The mixture A₄B₄ in a one-dimensional trap, with contact forces

Four bosons A of mass 3 and four bosons B of mass 4 move in ℝ, each with p²/2m + ½mx² (ħ = ω = 1). A pair at distance r has V = 0.1δ(r) for AA, V = −0.2δ(r) for AB and V = −0.2δ(r) for BB. E is the ground-state energy.

Bounds, including those on the pairs' levels, are rounded outwards (lower ones down, upper ones up). The gap and percentages come from the printed numbers.

The total mass is 12 + 16 = 28. Post's identity makes H − 1/2 a sum of pair terms ½wp² + ½kr² + V, with k = mm′/28 and w = (m + m′)²/(28mm′). For gδ(r) the lowest level is η√(wk), where 2Γ(¾ − η/2)/Γ(¼ − η/2) = −γ and γ = g/(w³k)^¼.
pair | number | k | w | √(wk) | γ | η | level ≥
AA | 6 | 9/28 | 1/7 | 0.2143 | 0.5715 | 0.7601 | 0.1628
AB | 16 | 3/7 | 7/48 | 0.2500 | −1.0474 | −0.3991 | −0.0998
BB | 6 | 4/7 | 1/7 | 0.2857 | −0.9899 | −0.3306 | −0.0945
So E ≥ 0.5 + 6 × 0.1628 − 16 × 0.0998 − 6 × 0.0945 = −0.6870.

The internal kinetic energy of A₄ and B₄ can be reshared, since any normalized mix of pᵢ − P/N, pⱼ − P′/N′ and two species' relative momentum is conjugate to r, with P and P′ their total momenta. A share s from N bosons of total mass M gives like pairs w = 4s/M, and n unlike pairs √w = Σ√(s(N − 1)²/Mn) + √((M + M′)²/28MM′n). A gives 0.13 (was 3/7) to AA and 0.87 (was 4/7) to AB; B gives 0.4 (was 3/7) to AB and 0.6 (was 4/7) to BB (20 ms to optimize).
pair | w, rounded down | √(wk) | γ | η | level ≥
AA | 0.13 × 1/3 ≥ 0.043333 | 0.1180 | 1.398 | 0.9842 | 0.1161
AB | [√(0.87 × 3/64) + √(0.4 × 9/256) + √(7/768)]² ≥ 0.17305 | 0.2723 | −0.92129 | −0.2521 | −0.0687
BB | 0.6 × 1/4 ≥ 0.15000 | 0.2928 | −0.9544 | −0.2895 | −0.0848
Now E ≥ 0.5 + 6 × 0.1161 − 16 × 0.0687 − 6 × 0.0848 = −0.4114.

From above take exp(−½Σar²), with a = 0.25 for AA, 0.81 for AB and 1.2 for BB. A pair has ⟨r²⟩ = (1/2)R and ⟨δ⟩ = 1/√(πR), where R is its resistance in a network of conductances a. Modes within A have stiffness 4 × 0.25 + 4 × 0.81 = 4.24 and within B have stiffness 4 × 0.81 + 4 × 1.2 = 8.04. Energies are rounded up.
pair | R | (1/4)a(1/m + 1/m′) | (1/4)kR | ⟨V⟩ | all such pairs
AA | 2/4.24 ≈ 0.4717 | 0.0417 | 0.0380 | 0.0822 | 0.9714
AB | (3/4)/4.24 + (3/4)/8.04 + 1/12.96 ≈ 0.3473 | 0.1182 | 0.0373 | −0.1914 | −0.5744
BB | 2/8.04 ≈ 0.2488 | 0.1500 | 0.0356 | −0.2262 | −0.2436
With the centre of mass, E ≤ 0.6534.

So −0.4114 ≤ E ≤ 0.6534. The gap 1.0648 is 22% of the trial state's Σ|⟨V⟩| = 4.91, and resharing closed 21% of Post's. Gaussians of the unrounded widths overshoot the reshared levels by totals of 0.1624 for AA, 0.6265 for AB and 0.2697 for BB, leaving 0.0062 for the trial state's extra kinetic energy and rounding. Attraction wins, as E is below the free 4. Without the trap this state has internal energy −0.885 or less, so some of the atoms bind by themselves.

Changing only AB gives:
V for AB | A's share to AB | Post | reshared | upper
0.2δ(r) | 0.65 | 4.529 | 4.708 | 5.554
−0.1δ(r) | 0.78 | 1.452 | 1.582 | 2.080
−0.4δ(r) | 0.947 | −7.655 | −5.909 | −2.873